Young-diagram inequalities for the SU(3) comb

For each n ∈ ℤ, the sites aₙ and bₙ have three states (colours), P swaps two sites, and

H = Σₙ [P(aₙ, aₙ₊₁) + 2 P(aₙ, bₙ)].

Bound the ground-state energy per cell, e, in exact rationals.

Bounds and percentage ranges are rounded outwards (lower ends down, upper ends up), but values after ≈ are rounded to the nearest. The gap and percentages come from the printed bounds.

Averaged over n, let x = ⟨P(aₙ, aₙ₊₁)⟩ and y = ⟨P(aₙ, bₙ)⟩, so that e = x + 2y. A block here is two groups of sites, with one coupling inside each and one between them. The sum P(A) of all swaps in a group equals Σ(column − row) over the boxes of its Young diagram, which has at most three rows and is written by row lengths. The swaps across are P(A; B) = P(A ∪ B) − P(A) − P(B), and α⊗β → γ gives the diagrams of A, B and A ∪ B. A block's lowest level, averaged over its images under the lattice's symmetries, is a linear inequality on the means, and a linear program combines these.

Single bonds give x ≥ −1 and y ≥ −1, so e ≥ −1 − 2 = −3. Such blocks of three gain nothing in x and y alone.

Blocks of four sites:
- P(a₁, b₂, a₃; a₂) is least for [21]⊗[1] → [211], at −2 − 0 = −2, so 2x + y ≥ −2 (the last optimum had −3).
Then e = (1/2)(2x + y) + (3/2)y ≥ −1 − 3/2 = −5/2 = −2.5. An optimal point is x = −1/2, y = −1. Such blocks of five or six gain nothing in x and y alone.

Bring in the uncoupled p = ⟨P(aₙ, bₙ₊₁) + P(bₙ, aₙ₊₁)⟩/2 and q = ⟨P(aₙ, aₙ₊₂)⟩, which must cancel in the end:
- 3P(a₁, b₂, a₃; a₂) − P(a₁, b₂, a₃) is least for [21]⊗[1] → [211], at 3(−2 − 0) − 0 = −6, tied with [3]⊗[1] → [31], so 6x + 3y − 2p − q ≥ −6.
- 2P(b₁, b₂, a₃; a₁, a₂) + P(a₁, a₂) is least for [21]⊗[2] → [221], at 2(−2 − 0 − 1) + 1 = −5, tied with [3]⊗[11] → [311], so 3x + 4y + 4p + 2q ≥ −5.
Then e = (2/15)(6x + 3y − 2p − q) + (1/15)(3x + 4y + 4p + 2q) + (4/3)y ≥ −4/5 − 1/3 − 4/3 = −37/15 ≈ −2.4667. An optimal point is x = −7/15, y = −1, p = 0, q = 1/5.

Bring in the uncoupled r = ⟨P(bₙ, bₙ₊₁)⟩ and t = ⟨P(aₙ, bₙ₊₂) + P(bₙ, aₙ₊₂)⟩/2, which must cancel in the end:
- 2P(b₁, a₂; a₁) − P(b₁, a₂) is least for [11]⊗[1] → [111], at 2(−3 + 1) − (−1) = −3, tied with [2]⊗[1] → [21], so 2x + 2y − p ≥ −3.
- 3P(b₁, b₂, a₃; a₁, a₂) + P(b₁, b₂, a₃) + 3P(a₁, a₂) is least for [21]⊗[11] → [221], at 3(−2 − 0 + 1) + 0 + 3×(−1) = −6, tied with [21]⊗[2] → [221] and [3]⊗[11] → [311], so 6x + 6y + 7p + 3q + r + t ≥ −6.
- −3P(a₂, b₂, a₃; b₁) + P(a₂, b₂, a₃) is least for [111]⊗[1] → [211], at −3(−2 + 3) + (−3) = −6, tied with [21]⊗[1] → [31] and [3]⊗[1] → [4], so x + y − 2p − 3r − 3t ≥ −6.
Then e = (1/75)(2x + 2y − p) + (3/25)(6x + 3y − 2p − q) + (1/25)(6x + 6y + 7p + 3q + r + t) + (1/75)(x + y − 2p − 3r − 3t) + (34/25)y ≥ −1/25 − 18/25 − 6/25 − 2/25 − 34/25 = −61/25 = −2.44. An optimal point is x = −11/25, y = −1, p = 3/25, q = 3/25, r = 22/25, t = 14/25.

All two-group blocks of up to six among seven consecutive sites (ordered a₁, b₁, a₂, …), with 10 unknowns, give e ≥ −2.4349 from 8 inequalities, a separate certificate that is not printed. The uncoupled p, q, r and t were picked with hindsight, by trying subsets of the means in this program's certificate.

From above, take products of antisymmetrized blocks. A swap is −1 inside one, and between blocks its mean is the chance of equal colours. Periods of 1, 2, 3 and 4 cells were searched.
- Single sites, repeated every two cells: give colour 1 to a₁, b₂ and colour 2 to b₁, a₂. Then x = 0 and y = 0, so e ≤ 0.
- Pairs, repeated every two cells: antisymmetrize a₁b₁ in colours {1, 2} and a₂b₂ in colours {1, 3}. Then x = 1/4 and y = −1, so e ≤ −7/4 = −1.75.
- Up to three sites: nothing lower was found.

Numerically, weighted clusters of 9 sites certify e ≥ −2.128 (0.9 s), and a matrix-product state of bond dimension 32 certifies e ≤ −2.049 (1 s). The gap between the rational bounds −2.4349 (from all two-group blocks) and −7/4 is 0.685, about 22% of the best upper bound's depth below the infinite-temperature energy of 1. By the numerical bounds, the rational lower bound's own error is 44 to 57% of that gap.

The matrix-product state has x = −0.207, y = −0.921, p = 0.161, q = 0.472, r = 0.439 and t = 0.426 (uncertified). Its excess over −61/25 is the sum of each inequality's slack times its multiplier:

inequality | slack | multiplier | product
2x + 2y − p ≥ −3 | 0.583 | 1/75 | 0.008
6x + 3y − 2p − q ≥ −6 | 1.201 | 3/25 | 0.144
6x + 6y + 7p + 3q + r + t ≥ −6 | 2.640 | 1/25 | 0.106
x + y − 2p − 3r − 3t ≥ −6 | 1.955 | 1/75 | 0.026
y ≥ −1 | 0.079 | 34/25 | 0.107

These products, from the rounded means, add up to 0.391.

With coupling J on the y bonds, e = x + Jy. Leaving out the uncoupled pairs, the inequalities above give:

J | optimal x, y | e ≥
0 to 1/2 | −1, 0 | −1
1/2 to 4 | −1/2, −1 | −1/2 − J